Is Seidl's plan optimal for three electrons with a softened Coulomb repulsion?

On a continuous line, the unit cells from x = 0 to 6 have constant densities ρ = A 0.8, B 0.4, C 0.2, D 0.6, E 0.7, F 0.3. Pairs at distance d repel with w = 1/√(d² + 12.25). V is the least mean repulsion of any plan, a joint distribution of the 3 positions with density ρ.

Bounds on V are rounded outwards (lower ones down, upper ones up), and percentages come from the printed numbers. Numbers after “at least” are rounded down, and those after “within” up, as is the constant κ.

With ∫xρ = 8.4 and ∫x²ρ = 33.20, the mean d² of a pair is at most (33.20 − 70.56/3) = 9.68, which would need a fixed centre of mass. As w is falling and convex in d², V ≥ 0.640.

The running totals of ρ are 0.8, 1.2, 1.4, 2, 2.7, 3. Seidl's plan puts particles where they reach t, t + 1 and t + 2, for t uniform in (0, 1), moving linearly through
t | positions | repulsion, at the unrounded positions
0 | 0, 1.5, 4 | 0.683
0.2 | 0.25, 2, 4.29 | 0.682
0.4 | 0.5, 3, 4.57 | 0.679
0.7 | 0.88, 3.5, 5 | 0.676
0.8 | 1, 3.67, 5.33 | 0.665
1 | 1.5, 4, 6 | 0.656
Integrating over t gives V ≤ 0.6751708. The plan would be optimal if w were convex in d, but w is concave below d ≈ 2.47. The tangent at d = 4.46 stays under w down to 0, and using it on that stretch makes w convex and gives V ≥ 0.6534967. The two differ because neighbours come within 1.50.

A plan on cell centres becomes a continuous one, with the same distances, when all particles slide together across their cells. This one gives V ≤ 0.6716:
probability | cells | d | repulsion, rounded
0.1 | ACE | 2, 4, 2 | 0.2481 + 0.1881 + 0.2481 = 0.6843
0.1 | ACF | 2, 5, 3 | 0.2481 + 0.1638 + 0.2169 = 0.6288
0.6 | ADE | 3, 4, 1 | 0.2169 + 0.1881 + 0.2747 = 0.6797
0.2 | BBF | 0, 4, 4 | 0.2857 + 0.1881 + 0.1881 = 0.6619

For a lower bound, take any plan and round each coordinate up or down at random, independently and without bias, to a mesh of spacing h. That adds a variance of h²/6 on average, so if w″ ≤ κ the repulsion rises by at most κh²/6 for each pair, or κh²/2 in all. Here w″ peaks at d² = 18.375, and κ = 0.00473 suffices. Whatever the plan, each cell's weight goes equally to its ends, giving node occupations m. So for any potential u on the nodes, the rounded plan costs at least the mesh bound, Σmu + min(repulsion − Σu), minimized over all their configurations. For h = 1, with an optimal u rounded:
x = 0, 1, 2, 3, 4, 5, 6: m = 0.4, 0.6, 0.3, 0.4, 0.65, 0.5, 0.15; u = 0.0465, 0.1019, 0.1197, 0.1242, 0.1064, 0.0554, 0
Rounded down, Σmu is 0.26219 and the minimum is 0.40269, with particles at 0, 3 and 4.

Finer meshes, with upper bounds from sliding plans across cells of side h (the best of which stands for V in gap/V), give
h | nodes | mesh bound | κh²/2, rounded up | V ≥ | V ≤ | gap/V | time
1 | 7 | 0.6648 | 0.0024 | 0.6624 | 0.6716 | 1.4% | 0.01 s
1/2 | 13 | 0.66791 | 0.00060 | 0.66731 | 0.66978 | 0.37% | 0.01 s
1/4 | 25 | 0.66872 | 0.00015 | 0.66857 | 0.66916 | 0.088% | 0.02 s
1/8 | 49 | 0.668905 | 0.000037 | 0.668868 | 0.669013 | 0.022% | 0.04 s
1/16 | 97 | 0.668951 | 0.000010 | 0.668941 | 0.668980 | 0.0058% | 0.1 s
1/32 | 193 | 0.6689631 | 0.0000024 | 0.6689607 | 0.6689701 | 0.0014% | 0.8 s

In the finest mesh plan, particles come as close as 0.031, and the centre of mass has variance 0.020, against 0.31 in Seidl's. A particle's mean distance to its nearest neighbour, by its cell, is (uncertified)
cell | A | B | C | D | E | F
Seidl's plan | 2.23 | 2.10 | 1.83 | 1.64 | 1.89 | 1.75
mesh plan | 2.75 | 0.51 | 1.62 | 0.93 | 1.21 | 3.35

The best of these bounds are 0.6689607 ≤ V ≤ 0.6689701, so Seidl's plan is too high by at least 0.92%. Changing the range in w = 1/√(d² + s), and taking the better of the mesh h = 1/16 and the bounds from Seidl's plan:
s | V ≥ | V ≤ | Seidl's plan | which is
1 | 1.1245 | 1.1246 | 1.1246 | optimal, as the tangent at d = 1.28 leaves w unchanged at all its distances
4 | 0.91411 | 0.91427 | 0.91529 | too high by at least 0.11%
30.25 | 0.48058 | 0.48060 | 0.48481 | too high by at least 0.87%
110.25 | 0.27431 | 0.27432 | 0.27530 | too high by at least 0.35%